Classical Heisenberg spins on the Shastry–Sutherland lattice, with J₁, J₂, J₃, J₆ and J₇

The infinite Shastry–Sutherland lattice has sites (1,−2), (−2,−1), (2,1), (−1,2), repeated with periods (6,0) and (0,6), with metric R² = x² + y². Each site has a classical unit vector S in three dimensions, and H = Σ J Sᵢ·Sⱼ, counting each pair once, with couplings labelled by symmetry class.

class | R² | example | pairs per site
1 | 8 | (4,−1) to (2,1) | 1/2
2 | 10 | (2,1) to (−1,2) | 2
3 | 20 | (−2,−1) to (2,1) | 1
6 | 36 | (−4,1) to (2,1) | 2
7 | 58 | (−5,−2) to (2,1) | 2

Bound the ground-state energy per site, E₀, for (J₁, J₂, J₃, J₆, J₇) = (−3, 1, 1, 1, −1), (20, 15, 6, 3, 4), (−5, 4, 1, 2, 1) and (6, −3, −2, −1, −2).

Decimal bounds are rounded outwards (lower ones down, upper ones up). The field that saturates the spins is rounded up, and gaps come from the printed bounds.

The Luttinger–Tisza method relaxes |S| = 1 on every site to ⟨|S|²⟩ = 1 on average. The energy is then a quadratic form in Fourier modes, so E₀ ≥ min λ(k), where λ is the lowest eigenvalue of Λ = ½ Σ J e^(ik·r), summed over the separations r from one sublattice to another. Here k·r = ux + vy, and the sublattices are those of (2,1), (1,−2), (−1,2) and (−2,−1). The nonzero upper entries are
Λ₁₁ = Λ₂₂ = Λ₃₃ = Λ₄₄ = J₆(cos 6u + cos 6v)
Λ₁₂ = Λ₃₄ = (1/2)J₂(e^(i(−u+3v)) + e^(i(−u−3v))) + (1/2)J₇(e^(i(−7u+3v)) + e^(i(−7u−3v)))
Λ₁₃ = Λ₂₄ = (1/2)J₂(e^(i(3u+v)) + e^(i(−3u+v))) + (1/2)J₇(e^(i(3u+7v)) + e^(i(−3u+7v)))
Λ₁₄ = (1/2)J₁ e^(i(2u−2v)) + (1/2)J₃(e^(i(2u+4v)) + e^(i(−4u−2v)))
Λ₂₃ = (1/2)J₁ e^(i(−2u−2v)) + (1/2)J₃(e^(i(4u−2v)) + e^(i(−2u+4v)))

Symmetric points of the zone, with some exact eigenvalues, are:
k₁ = (0°, 0°): (J₁ − 4J₂ + 2J₃ + 4J₆ − 4J₇)/2, (4J₆ − J₁ − 2J₃)/2 (×2), (J₁ + 4J₂ + 2J₃ + 4J₆ + 4J₇)/2
k₂ = (30°, 0°)
k₃ = (30°, 30°): (J₁ − 2J₃ − 4J₆)/2 (×2), (2J₃ − J₁ − 4J₆)/2 (×2)

For (−3, 1, 1, 1, −1), in terms of each class's mean C = ⟨Sᵢ·Sⱼ⟩, the energy per site is E = −(3/2)C₁ + 2C₂ + C₃ + 2C₆ − 2C₇ ≥ −17/2. A squared sum of the spins a, b, c, … of a cluster is never negative, and averaging it over the cluster's symmetry images constrains these means. Brackets give the classes of its pairs. Elaborate squares can do better than simple ones, but are listed only where they match the best bound from λ.
On the triangle a (1,−2), b (−1,2), c (1,4) [bc in class 1; ab in 3; ac in 6], ⟨|a − b + 2c|²⟩ = 6 − 4C₁ − 2C₃ + 4C₆, so L₁ = 3 − 2C₁ − C₃ + 2C₆ ≥ 0.
On the square a (1,−2), b (−2,−1), c (2,1), d (−1,2) [ab, ac, bd, cd in 2; ad, bc in 3], ⟨|a + b + c + d|²⟩ = 4 + 8C₂ + 4C₃, so L₂ = 1 + 2C₂ + C₃ ≥ 0.
On a (1,−2), b (2,1), c (8,1), d (1,4) [ab, bd in 2; ad, bc in 6; ac, cd in 7], ⟨|b + c − a − d|²⟩ = 4 − 4C₂ + 4C₆ − 4C₇, so L₃ = 1 − C₂ + C₆ − C₇ ≥ 0.
On (1,−2), (8,1), (1,4) [ac in 6; ab, bc in 7], L₄ = ⟨|a − b + c|²⟩ = 3 + 2C₆ − 4C₇ ≥ 0. So E + 29/6 = (1/3)L₁ + (4/3)L₂ + (2/3)L₃ + (1/3)L₄ + (5/6)(1 − C₁) ≥ 0.
In floating point, λ = 3/2, −5/2, −9/2 at the symmetric points. The least found is −4.6373, at k = (23.3°, 23.3°). A grid of N steps along each reciprocal period misses at most B(2π/N)²/8, where B sums bounds on Λ's second derivatives in those phases. With B = 20/3, the grids N = 8, 64, 8192 (refined only where needed, in interval arithmetic) have the least λ = −4.6305, −4.6371, −4.63728, and so prove E₀ ≥ −5.15, −4.6452, −4.6373.
Coplanar spins at azimuth k·r + φ on the site at r (one φ for each sublattice), with k = (23.3°, 23.3°), φ = (0°, 137.1°, −137.1°, 0°), all at polar angle 90° (as whenever none is given), have C = (0.9958, −0.1387, −0.7190, −0.7638, 0.3089) and E ≤ −4.6355. So −4.6373 ≤ E₀ ≤ −4.6355. Relative to the size of the upper bound, the gaps were 83% (bonds), 4.3% (squares) and 0.039% (Luttinger–Tisza). The lower bound used only ⟨|S|²⟩ = 1, so it holds for every mode. The uniform mode has eigenvalue 3/2, so at magnetization M, E ≥ −4.6373 + 6.1373M², and a field h ≥ 12.28, which adds −hM, saturates the spins.

For (20, 15, 6, 3, 4), E = 10C₁ + 30C₂ + 6C₃ + 6C₆ + 8C₇ ≥ −60.
On a (−2,−1), b (4,−1), c (2,1), d (5,2) [bc in 1; bd, cd in 2; ac in 3; ab in 6; ad in 7], ⟨|a + b + c + d|²⟩ = 4 + 2C₁ + 4C₂ + 2C₃ + 2C₆ + 2C₇, so L₅ = 2 + C₁ + 2C₂ + C₃ + C₆ + C₇ ≥ 0.
On (2,1), (−1,2), (1,4) [bc in 1; ab, ac in 2], L₆ = ⟨|a + b + c|²⟩ = 3 + 2C₁ + 4C₂ ≥ 0.
On the sites of L₃, ⟨|a + b + c + d|²⟩ = 4 + 4C₂ + 4C₆ + 4C₇, so L₇ = 1 + C₂ + C₆ + C₇ ≥ 0.
On the sites of L₅, L₈ = ⟨|a + b + c + 2d|²⟩ = 7 + 2C₁ + 8C₂ + 2C₃ + 2C₆ + 4C₇ ≥ 0. So E + 24 = 2L₂ + 2L₅ + 3L₆ + 2L₇ + L₈ ≥ 0.
Here λ = −16, −14.8661, −10 at the symmetric points. The least found is −22.2868, at k = (11.5°, 11.5°). With B = 295/9, the grids N = 8, 64, 8192 have the least λ = −22.1791, −22.2828, −22.28679, and so prove E₀ ≥ −24.8, −22.323, −22.2868, in 0.1 s. The eigenvector there would need |S|² = (0.58, 1.42, 1.42, 0.58) on the sublattices.
Coplanar spins with k = (0°, 15.2°), φ = (0°, 180°, 93.3°, −86.7°) have C = (−0.455545, −0.508484, 0.222006, 0.489529, −0.820567) and E ≤ −22.1052. So −22.2868 ≤ E₀ ≤ −22.1052. The gaps were 171% (bonds), 8.6% (squares) and 0.82% (Luttinger–Tisza).

For (−5, 4, 1, 2, 1), E = −(5/2)C₁ + 8C₂ + C₃ + 4C₆ + 2C₇ ≥ −35/2.
On a (−2,−1), b (4,−1), c (−1,2), d (5,2), e (1,4) [ce in 1; ac, bd in 2; de in 3; ae, bc, be in a further class 5, with R² = 34; ab, cd in 6; ad in 7], ⟨|a + b + 2c + d − e|²⟩ = 8 − 4C₁ + 6C₂ − 2C₃ + 6C₆ + 2C₇, so L₉ = 4 − 2C₁ + 3C₂ − C₃ + 3C₆ + C₇ ≥ 0. So E + 15/2 = 2L₂ + L₇ + L₉ + (1/2)(1 − C₁) ≥ 0.
Here λ = −15/2, −3.9051, −15/2 at the symmetric points. The least found is −15/2, at k₁ and k₃.
Collinear spins with k = (0°, 0°), φ = (0°, 180°, 180°, 0°) have C = (1, −1, 1, 1, −1) and E = −15/2. So E₀ = −15/2. The gaps were 133% (bonds) and 0 (squares).

For (6, −3, −2, −1, −2), E = 3C₁ − 6C₂ − 2C₃ − 2C₆ − 4C₇ ≥ −17.
On the sites of L₆, ⟨|b + c − 2a|²⟩ = 6 + 2C₁ − 8C₂, so L₁₀ = 3 + C₁ − 4C₂ ≥ 0.
On a (1,−2), b (2,1), c (−1,2), d (1,4) [cd in 1; ab, bc, bd in 2; ac in 3; ad in 6], ⟨|c + d − a − b|²⟩ = 4 + 2C₁ − 2C₂ − 2C₃ − 2C₆, so L₁₁ = 2 + C₁ − C₂ − C₃ − C₆ ≥ 0. So E + 11 = L₁₀ + 2L₁₁ + 4(1 − C₇) ≥ 0.
Here λ = −11, −3.1623, −3 at the symmetric points. The least found is −11, at k₁.
Collinear spins with k = (0°, 0°), φ = (0°, 0°, 0°, 0°) have C = (1, 1, 1, 1, 1) and E = −11. So E₀ = −11. The gaps were 55% (bonds) and 0 (squares).